Is there a gap in a qubit chain with the moves 0010 ↔ 1000 and 1001 ↔ 1100?

Each site of an infinite chain has the states |0⟩, |1⟩, and H = Σhᵢ, where hᵢ acts on 4 consecutive sites as 3P₁ + 3P₂ + P₃, with orthogonal projectors on
P₁: 2|0010⟩ − |1000⟩
P₂: 2|1001⟩ − |1100⟩
P₃: the span of |0011⟩, |0110⟩, |1010⟩
Bound Δ, the infimum of the positive spectrum over all finite defects and domain walls between zero-energy states.

All bounds are rounded outwards (lower ones down, upper ones up). The percentage width comes from the printed bounds, as does the percentage after “at least”, which is rounded down.

The moves conserve the count N(1). Up to period 3, the repeating patterns on which no term acts are 0 and 1.

Upper bounds. H maps a finite defect in such patterns only to other shapes and positions of it, and any positive level among these is at least Δ (z is the Bloch phase per step, tried at ±1). A search of hundreds of defects for low levels gave these examples:
- …111 00 111… only hops, in steps of 1. On it 5H = 20 − 6z − 6z⁻¹. At z = 1 this is 8/5.
- …000 111… cannot move. On it H = 1.
- …000 1 000… only hops, in steps of 2. On it 5H = 15 − 6z − 6z⁻¹. At z = 1 this is 3/5.
- …111 000… reaches more than 1000 shapes. Keeping 3, 10, 40, 200, 1000 of them, always adding the narrowest neighbour (widths up to 4, 7, 10, 13, 17), and minimizing ⟨H²⟩/⟨H⟩, which ignores zero modes, gives Δ ≤ 1.62, 0.435, 0.0954, 0.0647, 0.05921.

On 5 sites, h₁+h₂ splits the strings on which it acts into connected classes:
00010 01000 (and 2 more with this spectrum): [[12,−6], [−6,3]]/5, eigenvalues 0, 3
00011 (and 7 more with this spectrum): 1
00110: 2
01001 01100: [[12,−6], [−6,8]]/5, characteristic polynomial 5x² − 20x + 12, eigenvalues (10 − 2√10)/5, (10 + 2√10)/5
10010 11000: [[24,−12], [−12,6]]/5, eigenvalues 0, 6
10011 11001 11100: [[17,−6,0], [−6,15,−6], [0,−6,3]]/5, characteristic polynomial 25x³ − 175x² + 279x − 9, eigenvalues 0.0329, 2.39, 4.58

On 7 sites, h₁+h₂+h₃+h₄ has these lowest classes:
0010010 0011000 1000010 1001000 1100000: [[36,−12,−6,0,0], [−12,16,0,0,0], [−6,0,15,−6,0], [0,0,−6,27,−12], [0,0,0,−12,6]]/5, eigenvalues 0.0139, 1.79, 2.87, 6.76, …
0100111 0110011 0111001 0111100: [[17,−6,0,0], [−6,25,−6,0], [0,−6,15,−6], [0,0,−6,3]]/5, characteristic polynomial 125x⁴ − 1500x³ + 5590x² − 6660x + 333, eigenvalues 0.0523, 2.44, 3.45, 6.06
1001001 1001100 1100001 1100100 1110000: [[36,−6,−12,0,0], [−6,25,0,−6,0], [−12,0,6,0,0], [0,−6,0,27,−12], [0,0,0,−12,6]]/5, eigenvalues 0.0508, 0.329, 4.23, 6.89, …
1001101 1100101 1110001: [[22,−6,0], [−6,27,−12], [0,−12,6]]/5, characteristic polynomial 25x³ − 275x² + 708x − 36, eigenvalues 0.0519, 3.99, 6.96
1001110 1100110 1110010 1111000: [[17,−6,0,0], [−6,25,−6,0], [0,−6,27,−12], [0,0,−12,6]]/5, characteristic polynomial 125x⁴ − 1875x³ + 8785x² − 12765x + 666, eigenvalues 0.0542, 2.71, 5.07, 7.17
1001111 1100111 1110011 1111001 1111100: [[17,−6,0,0,0], [−6,20,−6,0,0], [0,−6,20,−6,0], [0,0,−6,15,−6], [0,0,0,−6,3]]/5, eigenvalues 0.0370, 1.95, 2.89, 4.33, …

Lower bounds. Let εₘ be the least nonzero level of m consecutive terms with open ends. Terms more than 3 apart commute, so their products are ≥ 0, and ‖h‖ ≤ 3. Squaring the block and adding its translates, as Knabe did, then gives Δ ≥ (mεₘ − 3² × 3)/(m − 3), which no length below makes positive. More flexibly, a semidefinite program makes Σᵢⱼhᵢhⱼ/(m − |i − j|) − γΣhᵢ/m + Y⊗1 − 1⊗Y ≥ 0 on the block, where Y acts on the excited states of m − 1 terms, within each class of strings that they connect. Over all translates Y cancels and only distant products are missing, so H² ≥ γH and Δ ≥ γ.
m | largest matrix | εₘ ≥ | in the class of | unknowns in Y | γ | seconds
4 | 5 | 0.0139 | 0010010 | 68 | fails (≈ −2.7) | 0.05
5 | 9 | 0.0139 | 00100100 | 191 | fails (≈ −0.11) | 0.08
6 | 14 | 0.0148 | 000010010 | 489 | 0.0414 | 0.8
7 | 20 | 0.0110 | 0000001001 | 1244 | 0.0544 | 3
8 | 28 | 0.0110 | 00000001001 | 3165 | 0.0576 | 13
9 | 48 | 0.00270 | 000000001001 | 8097 | 0.05840 | 114

What mattered at m = 7. Each version of that inequality is limited by a worst block state (uncertified), whose products at distance 0, 1, … add up to about the best γ, in units of its energy. With Y = 0 it has 52, 5, 15, 27, <1, 1, ≈0% of its energy on successive terms (averaged over degenerate states), whereas Y forces equal shares.
version | % of its energy in the leading parts of h | products by distance | γ
Y = 0 | P₁: 77, P₂: 14, P₃: 9 | 2.825, 0.984, −2.316, −3.471, ≈0, 0.174, ≈0 | none
no products beyond distance 3 | P₃: 46, P₂: 46, P₁: 8 | 2.069, −0.526, −1.985, 0.069 | none
full | P₃: 52, P₂: 41, P₁: 7 | 1.9508, −0.6803, −1.3121, −0.0682, 0.1406, 0.0205, 0.0031 | 0.0544

So 0.05840 ≤ Δ ≤ 0.05921, a width of 1.4% of the upper bound. The level ε₉ ≤ 0.00271, with <1, ≈0, 2, ≈0, 9, ≈0, 44, 6, 39% of its energy on successive terms, lies at least 95% below Δ: the ends put it inside the bulk gap.